The mixture A₂₀B₂ in a one-dimensional trap, with Gaussian forces

20 bosons A of mass 1 and two bosons B of mass 3 move in ℝ, each with p²/2m + ½mx² (ħ = ω = 1). A pair at distance r has V = 0.2 exp(−r²/4) for AA, V = −0.1 exp(−r²/4) for AB and V = −0.2 exp(−r²/4) for BB. E is the ground-state energy.

Bounds, including those on the pairs' levels, are rounded outwards (lower ones down, upper ones up). The gap and percentages come from the printed numbers.

The total mass is 20 + 6 = 26. Post's identity makes H − 1/2 a sum of pair terms ½wp² + ½kr² + V, with k = mm′/26 and w = (m + m′)²/(26mm′). Bazley's projection certifies their levels.
pair | number | k | w | √(wk) | first order | level ≥
AA | 190 | 1/26 | 2/13 | 0.07692 | 0.0385 + 0.1633 | 0.1847
AB | 40 | 3/26 | 8/39 | 0.1538 | 0.0769 − 0.0866 | −0.0104
BB | 1 | 9/26 | 2/13 | 0.2308 | 0.1154 − 0.1852 | −0.0705
So E ≥ 0.5 + 190 × 0.1847 − 40 × 0.0104 − 0.0705 = 35.1065.

The internal kinetic energy of A₂₀ and B₂ can be reshared, since any normalized mix of pᵢ − P/N, pⱼ − P′/N′ and two species' relative momentum is conjugate to r, with P and P′ their total momenta. A share s from N bosons of total mass M gives like pairs w = 4s/M, and n unlike pairs √w = Σ√(s(N − 1)²/Mn) + √((M + M′)²/26MM′n). A gives 0.46 (was 10/13) to AA and 0.54 (was 3/13) to AB; B gives 0.77 (was 10/13) to AB and 0.23 (was 3/13) to BB (0.38 s to optimize).
pair | w, rounded down | √(wk) | first order | level ≥
AA | 0.46 × 1/5 ≥ 0.092000 | 0.05948 | 0.0297 + 0.1698 | 0.1800
AB | [√(0.54 × 361/800) + √(0.77 × 1/240) + √(13/2400)]² ≥ 0.38921 | 0.2119 | 0.1060 − 0.0828 | 0.0224
BB | 0.23 × 2/3 ≥ 0.15333 | 0.2304 | 0.1152 − 0.1852 | −0.0707
Now E ≥ 0.5 + 190 × 0.1800 + 40 × 0.0224 − 0.0707 = 35.5253.

From above take exp(−½Σar²), with a = 0.015 for AA, 0.13 for AB and 0.38 for BB. A pair has ⟨r²⟩ = (1/2)R and ⟨exp(−r²/4)⟩ = (1 + R/4)^(−1/2), where R is its resistance in a network of conductances a. Modes within A have stiffness 20 × 0.015 + 2 × 0.13 = 0.56 and within B have stiffness 20 × 0.13 + 2 × 0.38 = 3.36. Energies are rounded up.
pair | R | (1/4)a(1/m + 1/m′) | (1/4)kR | ⟨V⟩ | all such pairs
AA | 2/0.56 ≈ 3.5714 | 0.00750 | 0.03435 | 0.14537 | 35.57180
AB | (19/20)/0.56 + (1/2)/3.36 + 1/5.200 ≈ 2.0375 | 0.04334 | 0.05878 | −0.08139 | 0.82920
BB | 2/3.36 ≈ 0.59524 | 0.06334 | 0.05152 | −0.18659 | −0.07173
With the centre of mass, E ≤ 36.8293.

So 35.5253 ≤ E ≤ 36.8293. The gap 1.3040 is 4.2% of the trial state's Σ|⟨V⟩| = 31.1, and resharing closed 24% of Post's. Gaussians of the unrounded widths overshoot the reshared levels by totals of 1.1704 for AA, 0.1098 for AB and under 0.0001 for BB, leaving 0.0238 for the trial state's extra kinetic energy and rounding. Repulsion wins, as E is above the free 11.

Changing only AB gives:
V for AB | A's share to AB | Post | reshared | upper
0.1 exp(−r²/4) | 0.44 | 42.026 | 42.181 | 43.248
−0.05 exp(−r²/4) | 0.52 | 36.858 | 37.210 | 38.445
−0.2 exp(−r²/4) | 0.58 | 31.562 | 32.128 | 33.567